Casimir bounds for Cr₈Cu₄ as a ring of 4 linked triangles

Sites 1, 3, 4, 6, 7, 9, 10, 12 are Cr³⁺ (s = 3/2); sites 2, 5, 8, 11 are Cu²⁺ (s = 1/2). H = Σ J Sᵢ·Sⱼ over 16 bonds (model values, cm⁻¹):
J = 10 on 1–2, 2–3, 4–5, 5–6, 7–8, 8–9, 10–11, 11–12
J = 8 on 1–12, 3–4, 6–7, 9–10
J = 6 on 1–3, 4–6, 7–9, 10–12
Bound E₀, the lowest of its 1,048,576 energies, by splitting H into solvable pieces.

Bounds are rounded outwards (lower ones down, upper ones up). Gaps, the slack and its shares come from the printed numbers.

If H is a sum of pieces, E₀ is at least the sum of their lowest eigenvalues. S(A) sums the spins on the sites A, so S(A)² = Σ s(s+1) + 2Σ Sᵢ·Sⱼ. Two such spins of sizes a and b, coupled to c (written a ⊗ b → c), have S(A)·S(B) = [c(c+1) − a(a+1) − b(b+1)]/2. Images are under the 8 symmetries generated by (1 3)(4 12)(5 11)(6 10)(7 9) and (1 4 7 10)(2 5 8 11)(3 6 9 12).

Minimizing each bond, E₀ ≥ −8×10×(1/2)×(3/2 + 1) − 4×6×(3/2)×(3/2 + 1) − 4×8×(3/2)×(3/2 + 1) = −310. That would need S₁·S(2,3,12) = −1.25 − 2×3.75 = −8.75, below its minimum −6.75.

A star is a site with some of its neighbours. A linear program shares the couplings among stars:
  3 S₁·S(2,3,12) ≥ −3×(3/2)×(7/2 + 1) = −20.25 [8 images]
  S₁·S(2,12) ≥ −(3/2)×(2 + 1) = −4.5 [8 images]
  6 S₂·S(1,3) ≥ −6×(1/2)×(3 + 1) = −12; likewise S₅·S(4,6), S₈·S(7,9) and S₁₁·S(10,12)
Pairs in several pieces get their full J: 6 + 3 + 1 = 10 on 1–2; 2×3 = 6 on 1–3; 2×3 + 2×1 = 8 on 1–12 (and pairs equivalent by symmetry). So E₀ ≥ −8×20.25 − 8×4.5 − 4×12 = −246. No weights do better: ⟨Sᵢ·Sⱼ⟩ = −1 on 1–2, 2–3, 4–5, 5–6, 7–8, 8–9, 10–11, 11–12; −2.25 on 1–3, 4–6, 7–9, 10–12; −3.5 on 1–12, 3–4, 6–7, 9–10 obeys all such inequalities at this energy. But it makes S(1,2,3)² = 8.25 + 2×(−2×1 − 2.25) = −0.25, below its minimum 0.75.

Adding triangles:
  4 S₁·S(2,12) ≥ −4×(3/2)×(2 + 1) = −18 [8 images]
  3 S(1,2,3)² ≥ 3×(1/2)×(3/2) = 2.25; likewise S(4,5,6)², S(7,8,9)² and S(10,11,12)²
Pairs in several pieces get their full J: 6 + 4 = 10 on 1–2; 2×4 = 8 on 1–12 (and pairs equivalent by symmetry). Subtract the squares' s(s+1) terms, 24×3.75 + 12×0.75 = 99. So E₀ ≥ −8×18 + 4×2.25 − 99 = −234.

S(A)², S(B)² and S(A)·S(B) commute, so mixed pieces are solvable too, bonded or not:
  −0.15 S(1,12)·S(2,3,10,11) + 0.3 S(1,12)² is least at 1 ⊗ 4 → 5: −0.15×4 + 0.3×2 = 0 [4 images]
  2.55 S(1,2)·S(3,12) + 2.55 S(1,2)² + 0.075 S(3,12)² is least at 2 ⊗ 3 → 1: 2.55×(−8) + 2.55×6 + 0.075×12 = −4.2 [8 images]
  4.8 S₂·S(1,3) + 0.6 S(1,3)² is least at 1/2 ⊗ 2 → 3/2: 4.8×(−1.5) + 0.6×6 = −3.6 [4 images]
  −2.3 S₂·S(1,12) + 0.575 S(1,12)² is least at 1/2 ⊗ 1 → 3/2: −2.3×0.5 + 0.575×2 = 0 [8 images]
  −0.1 S₁·S₁₁ ≥ −0.1×(3/2)×(1/2) = −0.075; likewise S₂·S₄, S₂·S₁₂, S₃·S₅, S₅·S₇, S₆·S₈, S₈·S₁₀ and S₉·S₁₁
Pairs in several pieces get their full J: 5.1 + 4.8 + 2.55 − 0.15 − 2.3 = 10 on 1–2; 2×2.55 + 1.2 − 2×0.15 = 6 on 1–3; 0.15 − 0.15 = 0 on 1–4; 2.55 − 0.1 − 0.15 − 2.3 = 0 on 1–11; 2×2.55 + 2×1.15 + 0.6 = 8 on 1–12 (and pairs equivalent by symmetry). Subtract the squares' s(s+1) terms, 38×3.75 + 20.4×0.75 = 157.8. So E₀ ≥ −8×4.2 − 4×3.6 − 8×0.075 − 157.8 = −206.4.

Any state's mean energy bounds E₀ from above. A collinear state with 3, 6, 9, 12 down frustrates 1–2, 4–5, 7–8, 10–11 and gives −4×18 − 4×13.5 − 4×7.5 + 4×7.5 = −126. In a coupled state Sᵢ acts as gᵢS(A) (projection theorem), with g = 1 at first. Joining A to B adds the energy K times the product S(A)·S(B), where K = Σ J gᵢgⱼ over the bonds between them:
  S₁₀ with S₁₁, 3/2 ⊗ 1/2 → 1: product (2 − 3.75 − 0.75)/2 = −1.25, K = 10, energy −12.5; g scales by (3.75 − 1.25)/2 = 5/4 and −1/4.
  S₈ with S₉, 1/2 ⊗ 3/2 → 1: product (2 − 0.75 − 3.75)/2 = −1.25, K = 10, energy −12.5; g scales by (0.75 − 1.25)/2 = −1/4 and 5/4.
  S₂ with S₃, 1/2 ⊗ 3/2 → 1: product (2 − 0.75 − 3.75)/2 = −1.25, K = 10, energy −12.5; g scales by (0.75 − 1.25)/2 = −1/4 and 5/4.
  S₄ with S₅, 3/2 ⊗ 1/2 → 1: product (2 − 3.75 − 0.75)/2 = −1.25, K = 10, energy −12.5; g scales by (3.75 − 1.25)/2 = 5/4 and −1/4.
  S(2,3) with S₁₂, 1 ⊗ 3/2 → 5/2: product (8.75 − 2 − 3.75)/2 = 1.5, K = 0, energy 0; g scales by (2 + 1.5)/8.75 = 2/5 and 3/5.
  S₁ with S(2,3,12), 3/2 ⊗ 5/2 → 1: product (2 − 3.75 − 8.75)/2 = −5.25, K = 10×(−1/10) + 6×(1/2) + 8×(3/5) = 6.8, energy −35.7; g scales by (3.75 − 5.25)/2 = −3/4 and 7/4.
  S(4,5) with S₇, 1 ⊗ 3/2 → 5/2: product (8.75 − 2 − 3.75)/2 = 1.5, K = 0, energy 0; g scales by (2 + 1.5)/8.75 = 2/5 and 3/5.
  S(4,5,7) with S₆, 5/2 ⊗ 3/2 → 1: product (2 − 8.75 − 3.75)/2 = −5.25, K = 6×(1/2) + 10×(−1/10) + 8×(3/5) = 6.8, energy −35.7; g scales by (8.75 − 5.25)/2 = 7/4 and −3/4.
  S(4,5,6,7) with S(10,11), 1 ⊗ 1 → 2: product (6 − 2 − 2)/2 = 1, K = 0, energy 0; g scales by 1/2 and 1/2.
  S(4,5,6,7,10,11) with S(8,9), 2 ⊗ 1 → 1: product (2 − 6 − 2)/2 = −3, K = 10×(−1/4)×(21/40) + 6×(21/40)×(5/4) + 8×(5/8)×(5/4) = 8.875, energy −26.625; g scales by (6 − 3)/2 = 3/2 and −1/2.
  S(1,2,3,12) with S(4…11), 1 ⊗ 1 → 0: product (0 − 2 − 2)/2 = −2, K = 8×(21/32)×(7/8) + 6×(15/16)×(21/20) + 10×(−3/16)×(21/20) = 273/32, energy −17.0625.
So E₀ ≤ −4×12.5 − 2×35.7 − 26.625 − 17.0625 = −165.0875, with S = 0.

method | certified E₀ | relative gap to −179.21
16 bonds | ≥ −310.00 | 73%
+ 36 stars | ≥ −246.00 | 37%
+ 4 triangles | ≥ −234.00 | 31%
32 pieces as above | ≥ −206.40 | 15%
best mixed pieces found on pairs, ≤ 6 connected sites, stars or bicliques (<0.1 s) | ≥ −206.34 | 15%
SDP, ⟨O†O⟩ ≥ 0 for O linear in the spins (12 moments, <0.1 s) | ≥ −235.01 | 31%
SDP, O quadratic (285 moments, 0.2 s) | ≥ −184.20 | 2.8%
collinear | ≤ −126.00 | 30%
coupled | ≤ −165.08 | 7.9%
matrix-product state (80 multiplets kept, S = 0, 0.8 s) | ≤ −179.21 | 0

Uncertified ⟨Sᵢ·Sⱼ⟩, averaged over images, in the matrix-product state (coupled state in brackets): −0.46 (−0.40) on 1–2, −1.84 (−2.30) on 1–3, −3.06 (−2.45) on 1–12. The last split's slack, −179.21 + 206.4 = 27.19, divides among its pieces by how far their means in that state (from unrounded correlations) exceed their minima:
piece | mean | minimum | share with images
2.55 S(1,2)·S(3,12) + 2.55 S(1,2)² + 0.075 S(3,12)² | −3.0 | −4.2 | 35%
−2.3 S₂·S(1,12) + 0.575 S(1,12)² | 1.13 | 0 | 33%
4.8 S₂·S(1,3) + 0.6 S(1,3)² | −2.15 | −3.6 | 21%
−0.15 S(1,12)·S(2,3,10,11) + 0.3 S(1,12)² | 0.61 | 0 | 9%
−0.1 S₁·S₁₁ | −0.03 | −0.075 | 1%
Rounding makes the shares total 99%.